The mixture A₅B₄C₂ in a one-dimensional trap, with contact forces

Five bosons A of mass 3, four bosons B of mass 2 and two bosons C of mass 6 move in ℝ, each with p²/2m + ½mx² (ħ = ω = 1). A pair at distance r has V = −0.5δ(r) for AA, V = −0.75δ(r) for AB, V = −0.5δ(r) for AC, V = −0.25δ(r) for BB, V = −0.25δ(r) for BC and V = 0 for CC. E is the ground-state energy.

Bounds, including those on the pairs' levels, are rounded outwards (lower ones down, upper ones up). The gap and percentages come from the printed numbers.

The total mass is 15 + 8 + 12 = 35. Post's identity makes H − 1/2 a sum of pair terms ½wp² + ½kr² + V, with k = mm′/35 and w = (m + m′)²/(35mm′). For gδ(r) the lowest level is η√(wk), where 2Γ(¾ − η/2)/Γ(¼ − η/2) = −γ and γ = g/(w³k)^¼.
pair | number | k | w | √(wk) | γ | η | level ≥
AA | 10 | 9/35 | 4/35 | 0.17143 | −3.572173 | −6.36082 | −1.0905
AB | 20 | 6/35 | 5/42 | 0.14286 | −5.751087 | −16.52995 | −2.3615
AC | 10 | 18/35 | 9/70 | 0.25714 | −2.74986 | −3.74870 | −0.9640
BB | 6 | 4/35 | 4/35 | 0.1143 | −2.1875 | −2.3434 | −0.2679
BC | 8 | 12/35 | 16/105 | 0.22857 | −1.339565 | −0.78836 | −0.1802
CC | 1 | 36/35 | 4/35 | 0.3429 | 0 | 0.5000 | 0.1714
So E ≥ 0.5 − 10 × 1.0905 − 20 × 2.3615 − 10 × 0.9640 − 6 × 0.2679 − 8 × 0.1802 + 0.1714 = −70.1526.

The internal kinetic energy of A₅, B₄ and C₂ can be reshared, since any normalized mix of pᵢ − P/N, pⱼ − P′/N′ and two species' relative momentum is conjugate to r, with P and P′ their total momenta. A share s from N bosons of total mass M gives like pairs w = 4s/M, and n unlike pairs √w = Σ√(s(N − 1)²/Mn) + √((M + M′)²/35MM′n). A gives 0.426 (was 3/7) to AA, 0.386 (was 8/35) to AB and 0.188 (was 12/35) to AC; B gives 0.783 (was 3/7) to AB, 0.142 (was 8/35) to BB and 0.075 (was 12/35) to BC; C gives 0.834 (was 3/7) to AC, 0.164 (was 8/35) to BC and 0.002 (was 12/35) to CC (0.19 s to optimize).
pair | w, rounded down | √(wk) | γ | η | level ≥
AA | 0.426 × 4/15 ≥ 0.11360 | 0.17091 | −3.58833 | −6.41884 | −1.0971
AB | [√(0.386 × 4/75) + √(0.783 × 9/160) + √(529/84000)]² ≥ 0.18723 | 0.17916 | −4.095047 | −8.36989 | −1.4996
AC | [√(0.188 × 8/75) + √(0.834 × 1/120) + √(81/7000)]² ≥ 0.11058 | 0.23847 | −3.079012 | −4.71426 | −1.1243
BB | 0.142 × 1/2 ≥ 0.071000 | 0.09008 | −3.12607 | −4.8610 | −0.4379
BC | [√(0.075 × 9/64) + √(0.164 × 1/96) + √(5/336)]² ≥ 0.070765 | 0.15576 | −2.38121 | −2.79295 | −0.4351
CC | 0.002 × 1/3 ≥ 0.00066666 | 0.02619 | 0 | 0.5000 | 0.0130
Now E ≥ 0.5 − 10 × 1.0971 − 20 × 1.4996 − 10 × 1.1243 − 6 × 0.4379 − 8 × 0.4351 + 0.0130 = −57.8012.

From above take exp(−½Σar²), with a = 4.3 for AA, 3.7 for AB, 6.1 for AC, 1.6 for BB, 3.2 for BC and 5.2 for CC. A pair has ⟨r²⟩ = (1/2)R and ⟨δ⟩ = 1/√(πR), where R is its resistance in a network of conductances a. Modes within A have stiffness 5 × 4.3 + 4 × 3.7 + 2 × 6.1 = 48.5, within B have stiffness 5 × 3.7 + 4 × 1.6 + 2 × 3.2 = 31.3 and within C have stiffness 5 × 6.1 + 4 × 3.2 + 2 × 5.2 = 53.7. Energies are rounded up.
pair | R | (1/4)a(1/m + 1/m′) | (1/4)kR | ⟨V⟩ | all such pairs
AA | 2/48.5 ≈ 0.04124 | 0.7167 | 0.0027 | −1.3891 | −6.6970
AB | (4/5)/48.5 + (3/4)/31.3 + 1/92.03 ≈ 0.05132 | 0.7709 | 0.0022 | −1.8678 | −21.8940
AC | (4/5)/48.5 + (1/2)/53.7 + 1/80.02 ≈ 0.038303 | 0.7625 | 0.0050 | −1.4413 | −6.7380
BB | 2/31.3 ≈ 0.06390 | 0.4000 | 0.0019 | −0.5579 | −0.9360
BC | (3/4)/31.3 + (1/2)/53.7 + 1/59.04 ≈ 0.05021 | 0.5334 | 0.0044 | −0.6294 | −0.7328
CC | 2/53.7 ≈ 0.03724 | 0.4334 | 0.0096 | 0 | 0.4430
With the centre of mass, E ≤ −36.0548.

So −57.8012 ≤ E ≤ −36.0548. The gap 21.7464 is 29% of the trial state's Σ|⟨V⟩| = 74.0, and resharing closed 36% of Post's. Gaussians of the unrounded widths overshoot the reshared levels by totals of 3.9940 for AA, 10.9206 for AB, 4.0975 for AC, 0.9581 for BB, 1.2995 for BC and 0.0011 for CC, leaving 0.4756 for the trial state's extra kinetic energy and rounding.

Changing only AB gives:
V for AB | A's share to AB | Post | reshared | upper
0.75δ(r) | 0.011 | −19.153 | −14.792 | −0.406
−0.375δ(r) | 0.177 | −34.653 | −32.093 | −20.052
−1.5δ(r) | 0.625 | −211.919 | −135.643 | −83.744